Freezing one spin at a time: a lower bound for a 10-site piece of the triangular lattice in the Hubbard model

The sites, with one orbital each, lie on a triangular grid:

 1   2       3
   4   5   6
         7   8   9
              10

The 14 nearest-neighbour bonds are 1–2, 4–5–…–10, 1–4, 2–4, 2–5, 3–6, 5–7, 6–8 and 8–10. The Hamiltonian is H = −t Σ hᵢⱼ + U Σ nᵢ↑nᵢ↓, where hᵢⱼ = Σσ (c†ᵢσ cⱼσ + h.c.) hops along a bond. Here t = 1 and U = 8, so energies are in units of t.

We bound E₀, the lowest energy of this finite lattice model with 10 electrons, from below using only 10×10 matrices.

Bounds are rounded outwards (lower ones down, upper ones up), unless marked “about”. Gaps and percentages come from the printed numbers.

The one-electron levels are −3.1531, −2.3483, −1.4142, −0.2881, 0.3360, 1 (twice), 1.2887, 1.4142 and 2.1648, so 10 free electrons close a shell below a gap of 0.6640. Minimizing the one-body part and the interaction separately gives about −13.74. From above, the best determinant found, which breaks spin symmetry with |n↑ − n↓| up to 0.97, gives −2.697 and a Lanczos vector of spin 0 over 63,504 determinants gives E₀ ≤ −3.580, a correlation energy of 0.883.

Every multiplet has a state with five electrons of each spin. Write H = H↑ + H↓, where H↑ has the up spins' one-body terms and half of the interaction. The down electrons don't move in H↑ (a Falicov–Kimball model), so its minimum is found by freezing them on five sites, raising those by 4, and filling the lowest five levels. H↓ has the same minimum. There are 252 patterns, in 132 symmetry classes, and all were bounded in interval arithmetic in <0.01 s. These are the lowest eight and the highest two. A bond is cut if just one of its ends holds a frozen electron.

frozen on | equivalent patterns | bonds cut | moving electrons there | energy ≥
{2, 4, 6, 7, 9} | 2 | 11 | 0.48 | −2.5117
{2, 4, 6, 8, 9} | 2 | 10 | 0.51 | −2.4385
{2, 4, 6, 9, 10} | 1 | 10 | 0.48 | −2.3020
{1, 5, 6, 8, 9} | 2 | 10 | 0.45 | −2.2796
{2, 5, 6, 8, 9} | 4 | 9 | 0.48 | −2.2704
{1, 2, 6, 7, 9} | 4 | 10 | 0.45 | −2.2684
{2, 4, 7, 8, 9} | 2 | 9 | 0.49 | −2.2679
{1, 2, 5, 6, 8} | 2 | 9 | 0.46 | −2.2462
{1, 2, 3, 4, 5} | 1 | 3 | 0.53 | −0.8286
{3, 6, 8, 9, 10} | 1 | 3 | 0.29 | −0.7981

With {2, 4, 6, 7, 9} frozen, the filled levels are −1.758, −1.131, −0.356, −0.060 and 0.792, and the next is 3.588. No pattern cuts more than its 11 bonds. Before rounding, the filled levels add up to the table's first energy, so E₀ ≥ 2×(−2.5117) = −5.0234. That closes 86% of the distance from −13.74 to the upper bound and leaves 163% of the correlation energy.

Nothing yet makes the frozen and the moving electrons share one density, as the two spins do at Sᶻ = 0 in any multiplet. Adding Σ wᵢ(nᵢ↑ − nᵢ↓) to H↑ and subtracting it from H↓ leaves H unchanged, and keeps the halves mirror images. A moving electron now pays wᵢ and a frozen one −wᵢ. The table gives mean densities per spin and site for the pattern above, each rounded on its own, and tuned values of w, with w₁ = 0.

equivalent sites | frozen | moving | trial state | w
1 | 0 | 0.89 | 0.49 | 0
2, 4 | 1 | 0.09 | 0.51 | −0.05
3 | 0 | 0.96 | 0.50 | 0.25
5 | 0 | 0.84 | 0.49 | −0.06
6 | 1 | 0.13 | 0.51 | 0.07
7 | 1 | 0.10 | 0.50 | −0.03
8 | 0 | 0.87 | 0.50 | −0.06
9, 10 | 1/2 | 0.51 | 0.49 | −0.01

lowest patterns now | bonds cut | filled levels' sum ≥ | Σw over the pattern | energy ≥
{1, 3, 6, 7, 9} | 8 | −2.0474 | 0.28 | −2.3274
{2, 3, 6, 7, 9} | 9 | −2.0936 | 0.23 | −2.3236
{2, 3, 4, 6, 7} | 8 | −2.1331 | 0.19 | −2.3231
{1, 3, 5, 8, 9} | 11 | −2.2023 | 0.12 | −2.3223
{2, 3, 4, 7, 9} | 10 | −2.2094 | 0.11 | −2.3194
{2, 4, 6, 7, 9} | 11 | −2.3891 | −0.07 | −2.3191

So E₀ ≥ 2×(−2.3274) = −4.6548, and the gap shrinks by 26%, to 122% of the correlation energy. For other U and electron numbers N the same steps give:

U | N | a lowest pattern at w = 0 | bonds cut | E₀ ≥ | with tuned w | E₀ ≤ (determinant)
−4 | 10 | {1, 3, 5, 7, 9} | 10 | −27.842 | −27.301 | −25.678
0.5 | 10 | {2, 4, 6, 9, 10} | 10 | −12.791 | −12.452 | −12.391
2 | 10 | {2, 4, 6, 8, 9} | 10 | −10.325 | −9.454 | −8.438
4 | 10 | {2, 4, 6, 8, 9} | 10 | −7.842 | −7.182 | −5.064
16 | 10 | {2, 4, 6, 7, 9} | 11 | −2.760 | −2.626 | −1.368
8 | 4 | {3, 9} | 3 | −10.515 | −9.585 | −7.939
8 | 6 | {1, 3, 7} | 6 | −11.345 | −10.532 | −7.799
8 | 8 | {2, 3, 7, 9} | 9 | −9.001 | −8.721 | −6.037
8 | 12 | {2, 4, 5, 6, 7, 8} | 5 | 6.325 | 7.515 | 10.078
8 | 14 | {1, 2, 3, 5, 6, 7, 8} | 5 | 23.012 | 23.695 | 24.797
8 | 16 | {1, 2, 3, 4, 5, 6, 7, 8} | 2 | 40.997 | 41.600 | 42.133